Testing the harmonic approximation for a quadratic-plus-quartic potential on the line

(a) A particle on the line has H = −d²/dx² + V with V = x⁴ − 2x² (ħ²/2m = 1). E₀ is its lowest energy among odd states. Let C be the estimate of E₀ from the harmonic approximation at the minimum of V. Prove or refute the claim E₀ ≥ C.
(b) As in (a), with V = 2x⁴ − 2x².

Bounds are rounded outwards (lower ones down, upper ones up). Gaps and percentages come from the rounded numbers as printed.

(a) Writing ψ = xf(|x|) makes f a radial function in 3 dimensions, with ∇²f = f″ + 2f′/x and weight x². Below, x stands for |x|.

V has its least value −1 at x = 1, where its second derivative in x is 8. So C = −1 + 2 = 1.

For real W(x), integrating ‖f′ + Wf‖² by parts gives H = A†A + U, with A = d/dx + W and U = V + div W − W², where div W = W′ + 2W/x (it is enough to treat f that vanish near x = 0). As A†A ≥ 0, E₀ ≥ inf U, and a number lies under U if the difference can be written with no negative term. With W = bx² + a, U = (1 − b²)x⁴ − (2ab + 2)x² + 4bx − a² + 2a/x, and inf U is largest near a = 0.130 and b = 0.848. For W = 5x²/6 + 2/15,
  div W = 10x/3 + 4/(15x) and W² = 25x⁴/36 + 2x²/9 + 4/225
  U = 11x⁴/36 − 20x²/9 + 10x/3 − 4/225 + 4/(15x)
  x(U − 81/50) = 11x⁵/36 − 20x³/9 + 10x²/3 − 737x/450 + 4/15 = (x − 2/5)²[(x − 4/3)²(11x/36 + 151/270) + (1/2)(x − 761/675)² + 3659/911250] + x/750 + 148/28125 ≥ 0
so E₀ ≥ 81/50 = 1.62. That exceeds C, so the claim is true here.

Upper bound. The mean energy of any trial state is at least E₀. The state f = e^(−ax²/2) has ⟨xⁿ⁺²⟩/⟨xⁿ⟩ = (n + 3)/(2a), and kinetic energy 3a/2. So ⟨H⟩ = 3a/2 + 15/(4a²) − 3/a, which has a minimum near a = 1.33, and a = 3/2 gives E₀ ≤ 9/4 + 5/3 − 2 = 23/12 < 1.917.

A more flexible state does better. Take f = (1 + x²)φ with φ = e^(−x²), so that f′/φ = −2x³. Averaging over the normalized φ², ⟨xⁿ⁺²⟩/⟨xⁿ⟩ = (n + 3)/4, so ⟨x²⟩ = 3/4, ⟨x⁴⟩ = 15/16, ⟨x⁶⟩ = 105/64 and ⟨x⁸⟩ = 945/256. Then
  norm = ⟨x⁴ + 2x² + 1⟩ = 15/16 + 3/2 + 1 = 55/16
  kinetic = ⟨4x⁶⟩ = 105/16
  potential = ⟨x⁸ − 3x⁴ − 2x²⟩ = 945/256 − 45/16 − 3/2 = −159/256
and E₀ ≤ (105/16 − 159/256)/(55/16) = 1521/880 < 1.729.

So 1.620 ≤ E₀ ≤ 1.729, a gap of 4.0% of the height above the bottom of the well (2.71). Numerically (uncertified) E₀ ≈ 1.7130. On the same scale the lower bound misses it by 3.4%, and the upper bounds 1.917 and 1.729 by 7.5% and 0.59%. C = 1 lies below the numerical E₀ by 26% of that scale.

(b) V has its least value −1/2 at x = √2/2, where its second derivative in x is 8. So C = −1/2 + 2 = 3/2 = 1.5.

With W = ax, U = 2x⁴ − (a² + 2)x² + 3a, and inf U is largest near a = 1.46. For W = 3x/2,
  div W = 9/2 and W² = 9x²/4
  U = 2x⁴ − 17x²/4 + 9/2
  U − 11/5 = 2x⁴ − 17x²/4 + 23/10 = 2(x² − 17/16)² + 27/640 ≥ 0
so E₀ ≥ 11/5 = 2.2. That exceeds C, so the claim is true here.

Upper bound. The state f = e^(−ax²/2) has ⟨xⁿ⁺²⟩/⟨xⁿ⟩ = (n + 3)/(2a), and kinetic energy 3a/2. So ⟨H⟩ = 3a/2 + 15/(2a²) − 3/a, which has a minimum near a = 1.85, and a = 2 gives E₀ ≤ 3 + 15/8 − 3/2 = 27/8 = 3.375.

A more flexible state does better. Take f = (1 + x²)φ with φ = e^(−4x²/3), so that f′/φ = −8x³/3 − 2x/3. Averaging over the normalized φ², ⟨xⁿ⁺²⟩/⟨xⁿ⟩ = 3(n + 3)/16, so ⟨x²⟩ = 9/16, ⟨x⁴⟩ = 135/256, ⟨x⁶⟩ = 2835/4096 and ⟨x⁸⟩ = 76545/65536. Then
  norm = ⟨x⁴ + 2x² + 1⟩ = 135/256 + 9/8 + 1 = 679/256
  kinetic = ⟨64x⁶/9 + 32x⁴/9 + 4x²/9⟩ = 315/64 + 15/8 + 1/4 = 451/64
  potential = ⟨2x⁸ + 2x⁶ − 2x⁴ − 2x²⟩ = 76545/32768 + 2835/2048 − 135/128 − 9/8 = 50481/32768
and E₀ ≤ (451/64 + 50481/32768)/(679/256) = 40199/12416 < 3.238.

So 2.200 ≤ E₀ ≤ 3.238, a gap of 28% of the height above the bottom of the well (3.73). Numerically (uncertified) E₀ ≈ 3.2255. On the same scale the lower bound misses it by 27%, and the upper bounds 3.375 and 3.238 by 4.0% and 0.34%. C = 1.5 lies below the numerical E₀ by 46% of that scale.